Chiral Rabi model with a Kerr term: bounds on ⟨a†a⟩

A doublet (σz = ±1, σ₊ = σ₋† = |↑⟩⟨↓|) couples to untruncated oscillators a and b. In units of a's quantum,
H = a†a + 0.5b†b + 0.1a†²a² + 0.4(aσ₊ + a†σ₋) + 0.4(b†σ₊ + bσ₋).
Enclose ⟨a†a⟩ in the lowest of the states that H connects to |1,0,↑⟩ (one quantum in a, none in b).

Bounds are rounded outwards (lower ones down, upper ones up), and pivots are rounded down. Widths come from the printed numbers.

bσ₋ annihilates |1,0,↑⟩, and a†σ₋ and b†σ₊ alternately generate |1,0,↑⟩, |2,0,↓⟩, |2,1,↑⟩, |3,1,↓⟩, |3,2,↑⟩, …. In this chain d(n) = ⟨n|H|n⟩ and β(n) = ⟨n−1|H|n⟩², counting sites from 0.
|j+1,j,↑⟩: d(2j) = (j+1) + 0.5j + 0.1j(j+1) = 0.1j² + 1.6j + 1, β(2j) = 0.16j.
|j+2,j,↓⟩: d(2j+1) = (j+2) + 0.5j + 0.1(j+2)(j+1) = 0.1j² + 1.8j + 2.2, β(2j+1) = 0.16(j+2).
Thus d = 1, 2.2, 2.7, 4.1, 4.6, 6.2, 6.7, 8.5, … and β = 0, 0.32, 0.16, 0.48, 0.32, 0.64, 0.48, 0.8, ….

The lowest state is a trial state for H + εa†a, whose lowest level therefore obeys E(ε) ≤ E(0) + ε⟨a†a⟩. So E(0) is needed from above, and E(±ε) from below. The state ψ = (50, −21, 5, −1) has Σψ² = 2967 and Σdψ² = 2500 + 970.2 + 67.5 + 4.1 = 3541.8, and the links subtract 2(1050√0.32 + 105√0.16 + 5√0.48) ≥ 1278.86, so ⟨H⟩ ≤ (3541.8 − 1278.86)/2967 ≤ 0.7628. Its own value of a†a, (2500 + 882 + 50 + 3)/2967 ≈ 1.16, is no bound.

For ε = 0.05, d(2j) = 0.1j² + 1.65j + 1.05 and d(2j+1) = 0.1j² + 1.85j + 2.3. For any weight q > 0, a link can lower the energy by at most qψ(n)² + (β/q)ψ(n−1)², by a completed square. So H ≥ diag R, with R(n) = d(n) − q(n) − β(n+1)/q(n+1) and q(0) = 0. The weights q(2j) = j and q(2j+1) = j+2 give
R(2j) = 0.1j² + 1.65j + 1.05 − j − 0.16 = 0.1j² + 0.65j + 0.89,
R(2j+1) = 0.1j² + 1.85j + 2.3 − (j+2) − 0.16 = 0.1j² + 0.85j + 0.14.
Beyond site 3, R(n) ≥ R(5) = 2.24 ≥ x = 0.8201, so there the pivots of H − x, eliminated inwards by p(n) = d(n) − x − β(n+1)/p(n+1), are at least q(n). From q(4) = 2, rounding down:
p(3): 3.4299 − 0.32/2 → 3.2699
p(2): 1.9799 − 0.48/3.2699 → 1.8331
p(1): 1.4799 − 0.16/1.8331 → 1.3926
p(0): 0.2299 − 0.32/1.3926 → 0.0001
All are positive, so E(0.05) ≥ 0.8201.

For ε = −0.05, d(2j) = 0.1j² + 1.55j + 0.95 and d(2j+1) = 0.1j² + 1.75j + 2.1. The same q gives R(2j) = 0.1j² + 0.55j + 0.79 and R(2j+1) = 0.1j² + 0.75j − 0.06. Beyond site 3, R(n) ≥ R(5) = 1.84 ≥ x = 0.7044, and from q(4) = 2:
p(3): 3.2456 − 0.32/2 → 3.0856
p(2): 1.8956 − 0.48/3.0856 → 1.74
p(1): 1.3956 − 0.16/1.74 → 1.3036
p(0): 0.2456 − 0.32/1.3036 → 0.0001
So E(−0.05) ≥ 0.7044.

Hence ⟨a†a⟩ ≥ (0.8201 − 0.7628)/0.05 = 1.146 and ⟨a†a⟩ ≤ (0.7628 − 0.7044)/0.05 = 1.168. With more digits in the energies, and ⟨a†a⟩ ≈ 1.16 as the scale:
last site kept | ε | lower | upper | width/⟨a†a⟩
1 | ±0.1 | 0.91 | 1.41 | 0.43
1 | ±0.01 | −1.22 | 3.54 | 4.1
1 | ±0.001 | −22.6 | 25.0 | 41
3 | ±0.1 | 1.147 | 1.167 | 0.017
3 | ±0.01 | 1.150 | 1.164 | 0.012
3 | ±0.001 | 1.10 | 1.22 | 0.10
6 | ±0.1 | 1.148 | 1.167 | 0.016
6 | ±0.01 | 1.1557 | 1.1577 | 0.0017
6 | ±0.001 | 1.15659 | 1.15678 | 1.6e-4

The curvature −E″(0) ≈ 0.18 adds about 0.18|ε| to the width at small ε, while errors in the energies are divided by |ε|. From the row with last site 6 and ε = ±0.001, 1.15659 ≤ ⟨a†a⟩ ≤ 1.15678.